Zero-point isotope shift between ¹²C¹³⁰Te and ¹³C¹³⁰Te

The ¹Σ⁺ state of ¹²C¹³⁰Te, not rotating, is modelled in cm⁻¹ on the whole line by

H = −3.92852 d²/dx² + V, V = 49210y² + 2000y³ + 3700y⁴ − 1000y⁵, y = 1 − e⁻ˣ < 1.

Here x = 1.6(r − 1.893) for a bond length r in Å, and the reduced mass 10.9852 u gives the kinetic coefficient K = 3.92852. V was fitted to B3LYP/def2-TZVPP energies from 1.68 to 2.21 Å (rms error 4 cm⁻¹ about its unrounded minimum) and made to keep a single well outside that range; the rounded numbers define H.

For ¹³C¹³⁰Te (reduced mass 11.8202 u) V is the same and K = 3.651. With E(K) the lowest eigenvalue, bound Δ = E(3.92852) − E(3.651), and the rms spread of r in ¹²C¹³⁰Te. All claims are about this model, not about experiment.

Bounds, including derived ones and any figure marked "at least", are rounded outwards (lower ones down, upper ones up). Percentages of Δ come from the printed bounds, and ⟨V⟩ is the printed upper bound less the kinetic energy.

Sturm's theorem gives V ≥ 49000(y + 0.00011)² − 0.12, a Morse curve, so at each K used below

E(K) ≥ 1.00011√(49000K) − K/4 − 0.12.

This is 437.69 for ¹²C¹³⁰Te and 421.97 for ¹³C¹³⁰Te. The state exp(−px − be⁻ˣ) has kinetic energy Kp/2. For ¹²C¹³⁰Te, p = 111.53 and b = 112 give 219.07392 and ⟨V⟩ ≈ 219.88602, so E ≤ 438.95994, with energy variance 1.904. For ¹³C¹³⁰Te, p = 115.73 and b = 116.2 give 211.26512 and ⟨V⟩ ≈ 211.93141, so E ≤ 423.19653, with energy variance 1.723. From V ≥ 49000y² − 3, the next levels are at least 1304.3 and 1257.6. Temple's inequality subtracts 1.904/865.34 and 1.723/834.40, leaving the lower bounds 438.95773 and 423.19446.

Subtracting gives 14.4 ≤ Δ ≤ 17.0 with the Morse bound. But H is linear in K, so E(K) is concave, and the slope Δ/0.27752 lies between those of chords reaching a distance h further out on either side, to fictitious masses. Errors in E are then multiplied by 0.27752/h, while curvature costs more as h grows. With h = 0.5, the Morse formula gives E(4.42852) ≥ 464.65 and E(3.151) ≥ 392.07, so

(464.65 − 438.95994)/0.5 ≤ Δ/0.27752 ≤ (423.19653 − 392.07)/0.5, or 14.2 ≤ Δ ≤ 17.3.

The table repeats this with three grades of bound on E, each also calculated at the fictitious masses. The last multiplies the trial state by a sextic in y (10 ms per mass), which gives [438.9591819, 438.9591820] and [423.1958376, 423.1958377] for the two real ones.

Δ from | Morse | Temple | Temple, 7 functions
subtraction | [14.4, 17.0] | [15.7612, 15.7655] | [15.7633442, 15.7633444]
h = 2 | [13.6, 19.4] | [13.8, 19.3] | [13.8, 19.3]
h = 0.5 | [14.2, 17.3] | [15.0, 16.7] | [15.0, 16.7]
h = 0.1 | [11.7, 19.6] | [15.37, 16.18] | [15.38, 16.18]
h = 0.04 | [6, 25] | [15.42, 16.12] | [15.43, 16.11]
h = 0.007 | [−35, 65] | [15.37, 16.15] | [15.47, 16.07]

With the Morse bound, subtraction (16% of Δ) beats the best chords (20%, at h = 0.5). With Temple's, subtraction (0.027% of Δ) beats the best chords (4.4%, at h = 0.04). With 7 functions, subtraction (1.3×10⁻⁶% of Δ) beats the best chords (3.8%, at h = 0.007). The table's best ends give 15.7633442 ≤ Δ ≤ 15.7633444 cm⁻¹. The harmonic rule √49210·(√3.92852 − √3.651) = 15.8146 is too high by at least 0.051; less the Morse term 0.27752/4 it is 15.7452, too low by at least 0.018.

The slope dE/dK is ⟨−d²/dx²⟩. Chords to K = 3.92852 ± 0.004, with 11 functions, put it between 55.761 and 55.791, so Heisenberg's inequality gives Var x ≥ 1/(4·55.791). In the other direction, the sum rule Σₙ(Eₙ − E₀)|x₀ₙ|² = 3.92852 gives Var x ≤ 3.92852/(E₁ − E₀). From V ≥ 49000y² − 3, E₂ ≥ 2166, and Lehmann's method with 10 functions proves E₁ − E₀ ≥ 872.839. Dividing by the scale 1.6 Å⁻¹, the rms spread of r in ¹²C¹³⁰Te lies in [4.1837, 4.1931] pm. A grid solution has 4.1887 pm, with 0.41% of the sum rule beyond n = 1 (both uncertified). The harmonic value 4.17743 pm is too low by at least 0.0062 pm.

Gaps and ratios use the printed bounds unless stated. Intermediate decimals and uncertified values are each rounded from full precision.